Three different atoms in a one-dimensional trap

Atoms A, B and C of masses 1, 6 and 1 move on a continuous line, each in a harmonic trap with ħ = ω = 1. Pairs repel by gδ(x − x′), with g(AB) = 3, g(AC) = 5 and g(BC) = 10. E is the third level of even parity of the internal motion, without the centre of mass's ½.

Bounds are rounded outwards (lower ones down, upper ones up). Gaps come from the printed numbers.

In mass-scaled coordinates this is a plane oscillator, where a pair of reduced mass μ makes a δ line of strength γ = g√μ: 3√(6/7) = 2.7775 for AB, 5√(1/2) = 3.5355 for AC and 10√(6/7) = 9.2582 for BC. Each ordering fills a wedge of angle φ, with cos²φ = (6/7) × (1/2)/1² = 3/7 (49.11°) for BAC, cos²φ = (6/7) × (6/7)/6² = 1/49 (81.79°) for ABC and cos²φ = (1/2) × (6/7)/1² = 3/7 (49.11°) for ACB. Free levels are 1, 3, 3, 3, 5, 5, 5, 5, …, and hard cores on all three pairs give 1 + 180°/49.11° in ACB, so 3 ≤ E ≤ 4.666.

In the free states with (2, 0), (1, 1) and (0, 2) quanta along and across AB, √π V = 2.7775 × [[1, 0, 0], [0, 0, 0], [0, 0, 1/2]] + 3.5355 × [[17/49, 0.1000, 18/49], [0.1000, 36/49, 0.2499], [18/49, 0.2499, 41/98]] + 9.2582 × [[0.4802, 0.0939, 0.0300], [0.0939, 0.0600, −0.1938], [0.0300, −0.1938, 0.9598]] ≈ [[8.450, 1.223, 1.577], [1.223, 3.153, −0.911], [1.577, −0.911, 11.754]], with eigenvalues 2.712, 8.242 and 12.403, so first order estimates 3 + 8.242/√π = 7.650, beyond even the hard-core value.

Weinstein weakens each line by letting it act on only n Hermite modes. With G their free resolvent, each negative eigenvalue of 1/γ + G(ε) is a level lifted above ε. Take ε = 3.45 and the mode exp(−x²/2), which leaves 2.95 for the motion across. On one line G = Γ(−1.225)/2Γ(−0.725) = −0.4788. Between lines √π G = Σⱼ C(2j, j) 4⁻ʲ cos²ʲφ/(2j + 1 − ε):
AB and AC: −1/2.45 − (3/14)/0.45 + (27/392)/1.55 + (135/5488)/3.55 + 0.00922/5.55 + …, so the whole series gives G = −0.4686
AB and BC: −1/2.45 − (1/98)/0.45 + (3/19208)/1.55 + 2.66×10⁻⁶/3.55 + 4.74×10⁻⁸/5.55 + …, so G = −0.2430
AC and BC: −1/2.45 − (3/14)/0.45 + (27/392)/1.55 + (135/5488)/3.55 + 0.00922/5.55 + …, so G = −0.4686.
On AB, AC and BC, 1/γ + G = [[0.3600 − 0.4788, −0.4686, −0.2430], [−0.4686, 0.2828 − 0.4788, −0.4686], [−0.2430, −0.4686, 0.1080 − 0.4788]], with eigenvalues −1.03, −0.010 and 0.355. Of four free levels under 3.45, two can stay, so E ≥ 3.45. At 3.5, [[−0.046, −0.436, −0.237], [−0.436, −0.123, −0.436], [−0.237, −0.436, −0.298]] lifts one of four, too few.

Rayleigh–Ritz with polynomials in each wedge's polar coordinates gives upper bounds. Gaps are relative to the shift from 3, about 1.37.
n | trial functions | lower | upper | gap | time
1 | hard cores | 3.45 | 4.67 | 89% | 0.12 s
2 | 19 | 4.29 | 4.56 | 20% | 0.14 s
4 | 61 | 4.36608 | 4.36635 | 0.020% | 0.16 s
8 | 127 | 4.3662837 | 4.3662924 | 0.00064% | 0.25 s
16 | 271 | 4.36629152 | 4.36629219 | 4.9×10⁻⁵% | 0.47 s
So 4.36629152 ≤ E ≤ 4.36629219. Eight modes give 4.131 without AB (whose trial ⟨V⟩ is 0.135), 4.327 without AC (whose trial ⟨V⟩ is 0.033) and 3.873 without BC (whose trial ⟨V⟩ is 0.131).

The same methods enclose the other low levels of this symmetry.
level | free | bounds (lower at n = 8) | all cores hard
lowest | 1 | [2.89513, 2.89610] | 1 + 180°/81.79° ≈ 3.201 in ABC
second | 3 | [3.86911, 3.86925] | 1 + 180°/49.11° ≈ 4.665 in BAC
fourth | 3 | [4.8259, 4.8295] | 3 + 180°/81.79° ≈ 5.201 in ABC
fifth | 5 | [5.176436, 5.176443] | 1 + 360°/81.79° ≈ 5.402 in ABC
sixth | 5 | [5.78691, 5.78734] | 3 + 180°/49.11° ≈ 6.665 in BAC

Scaling all couplings:
g(AB), g(AC), g(BC) | lower at n = 16 | upper
0.3, 0.5, 1 | 3.400346 | 3.400358
1.5, 2.5, 5 | 4.1056219 | 4.1056236
6, 10, 20 | 4.5204420 | 4.5204429
30, 50, 100 | 4.6388059 | 4.6388064